Eight spin-polarized electrons on Haldane's sphere at 2l = 13 with softened Coulomb repulsion in the n = 2 level

N = 8 spin-polarized electrons share the 14 orbitals of one Landau level on a sphere, a finite shell with l = 13/2. That is the value 2l = 2 N − 3 of the Moore–Read ν = 1/2 state. With n_m the number of pairs of angular momentum 2l − m (m odd), and Haldane's pseudopotentials V_m as coefficients,
H = 0.4216 n₁ + 0.3863 n₃ + 0.3508 n₅ + 0.3168 n₇ + 0.295 n₉ + 0.2828 n₁₁ + 0.278 n₁₃.
These are the rounded values for 1/√(r² + 1) (in units of e²/εℓ) in the n = 2 Landau level, with r the chord in magnetic lengths ℓ and radius √(9/2). There is no neutralizing background. Bound the ground-state energy E.

Bounds are rounded outwards (lower ones down, upper ones up), and the certificate's constant down. Gaps come from the printed numbers.

The 7 numbers n_m ≥ 0 sum to 28. Spread evenly over the pair states they give 10.1789, the mean energy of all 3,003 states. The occupations 00011111111000 of the L_z orbitals give E ≤ 10.0237. An unrestricted determinant (50 ms) gives E ≤ 10.0237. The best vector in 151 occupation states (10 ms) gives E ≤ 9.9908. Gaps to the best upper bound are given as shares of the 0.1881 gained below that mean.

Minimizing ⟨H⟩ over mean n_m, under conditions that every state obeys, bounds E from below. The rank-k density multipole has the square G_k = 8 + 2 Σ R_k(m) n_m ≥ 0, where the 6j symbol in R_k(m) = 14(−1)^m{13/2 13/2 13−m; 13/2 13/2 k} makes it a polynomial in x = (13 − m)(14 − m)/97.5 − 1: R₁ = x, R₂ = (195 x² + 2 x − 65)/128. The six holes form h_m = n_m − (1/7) w_m ≥ 0 pairs in a channel of w_m states, so n₁ ≥ 25/7, n₃ ≥ 3, n₅ ≥ 17/7 and so on.
With G₁ alone, the minimum 9.9169 has n₁ = 445/34 and n₉ = 507/34, where R₁ ≈ 0.600, −0.795 and G₁ = 0. Dually, with rounded multipliers, every V_m ≥ 0.3671 + 0.0908 R₁, and Σ R_k n_m ≥ −4, so E ≥ 28·0.3671 − 4·0.0908 ≥ 9.9156.
With G₁, …, G₃ alone, the minimum 9.9203 has n₁ ≈ 12.67, n₇ ≈ 2.58 and n₉ ≈ 12.75, where R₃ ≈ −0.356, 0.411, −0.043 and G₁ = G₃ = 0. Dually, again with rounded multipliers, every V_m ≥ 0.3676 + 0.0913 R₁ + 0.0026 R₃, so E ≥ 28·0.3676 − 4·0.0939 ≥ 9.9172.
With G₁, …, G₄ alone, the minimum 9.9543 has n₁ ≈ 11.34, n₅ ≈ 2.30, n₇ ≈ 9.64 and n₁₃ ≈ 4.72, where R₄ ≈ −0.485, 0.188, −0.378, 1.000 and G₁ = G₃ = G₄ = 0.
With G₁, …, G₅ alone, the minimum 9.9668 has n₁ ≈ 9.27, n₃ ≈ 4.32, n₇ ≈ 9.39, n₁₁ ≈ 4.03 and n₁₃ ≈ 0.990, where R₅ ≈ −0.400, 0.326, 0.016, −0.212, −1.000 and G₁ = G₃ = G₄ = G₅ = 0.
Each row gives the bound, and the multipole that its minimum violates most, both from unrounded n_m.
conditions | E ≥ | gap | worst multipole | time
G_k, k ≤ 1 | 9.9169 | 39% | G₄ = −13 | <1 ms
G_k, k ≤ 2 | 9.9169 | 39% | G₄ = −13 | <1 ms
G_k, k ≤ 3 | 9.9203 | 37% | G₄ = −14 | <1 ms
G_k, k ≤ 4 | 9.9543 | 19% | G₅ = −12 | <1 ms
G_k, k ≤ 5 | 9.9668 | 13% | G₇ = −2.7 | <1 ms
G_k, k ≤ 6 | 9.9668 | 13% | G₇ = −2.7 | <1 ms
G_k, k ≤ 8 | 9.9675 | 12% | all ≥ 0 | <1 ms
all G_k, holes | 9.9697 | 11% | all ≥ 0 | 1 ms
Onsager's choice, subtracting the potential's own multipole expansion, gives 9.9458 (gap 24%).

A rounded certificate for the full linear program subtracts
0.047 G₁ + 0.0023 G₃ + 0.0036 G₄ + 0.0009 G₅ + 0.0014 h₃ + 0.002 h₅
from H, leaving the constant −0.421343 and pair energies ≥ 0.371051. So E ≥ 28·0.371051 − 0.421343 ≥ 9.9680. The best trial state's excess of 0.0228 over that sits, by unrounded values, in G₄ (39%), G₃ (18%), h₅ (15%), G₅ (10%) and h₃ (10%), with the other 8% in smaller terms. The unrounded certificate, which isn't printed, proves the stronger 9.9697.

For cubic O, O†O + OO† has no three-body part, so it constrains the n_m too. Its positivity for O = a†a†a† (T1: 15 blocks up to 2×2, 20 ms) gives 9.9872 (gap 1.9%). Adding O = a†a†a (T2: 19 blocks up to 7×7, 40 ms) gives 9.9881 (gap 1.4%). In all, 9.9881 ≤ E ≤ 9.9908, with the lower bound from the run with T2, whose own certificate isn't printed.

The mean n_m at each optimum, and the structure factor from all the unrounded n_m (uncertified):
m | x | spread evenly | linear program | + T1, T2 | best trial
1 | 0.60 | 7.69 | 9.68 | 8.11 | 8.12
3 | 0.13 | 6.46 | 3.00 | 4.57 | 4.59
5 | −0.26 | 5.23 | 2.43 | 3.45 | 4.13
7 | −0.57 | 4.00 | 6.15 | 6.25 | 4.21
9 | −0.79 | 2.77 | 2.04 | 2.09 | 4.29
11 | −0.94 | 1.54 | 4.37 | 3.36 | 1.48
13 | −1.00 | 0.31 | 0.33 | 0.18 | 1.18
G_k/8 for k = 1, …, 12, linear program: 0, 1.68, 0, 0, 0, 0.68, 0.46, 0.31, 1.45, 0.35, 0.57, 0.49.
+ T1, T2: 0.00, 1.13, 0.35, 0.19, 0.29, 0.70, 0.42, 0.28, 1.22, 0.32, 0.47, 0.42.
Best trial: 0.00, 1.18, 0.23, 0.31, 0.31, 0.58, 0.33, 0.88, 0.28, 0.93, 0.31, 0.50.

Adding ⟨H⟩ ≤ 9.9908 and extremizing each quantity proves that every ground state has 7.69 ≤ ⟨n₁⟩ ≤ 8.29, 4.32 ≤ ⟨n₃⟩ ≤ 5.42, 8.02 ≤ ⟨G₂⟩ ≤ 10.11 and G₁ ≤ 0.0580. As L(L + 1) = 48.75 G₁, its angular momentum is L ≤ 1, out of a possible 24.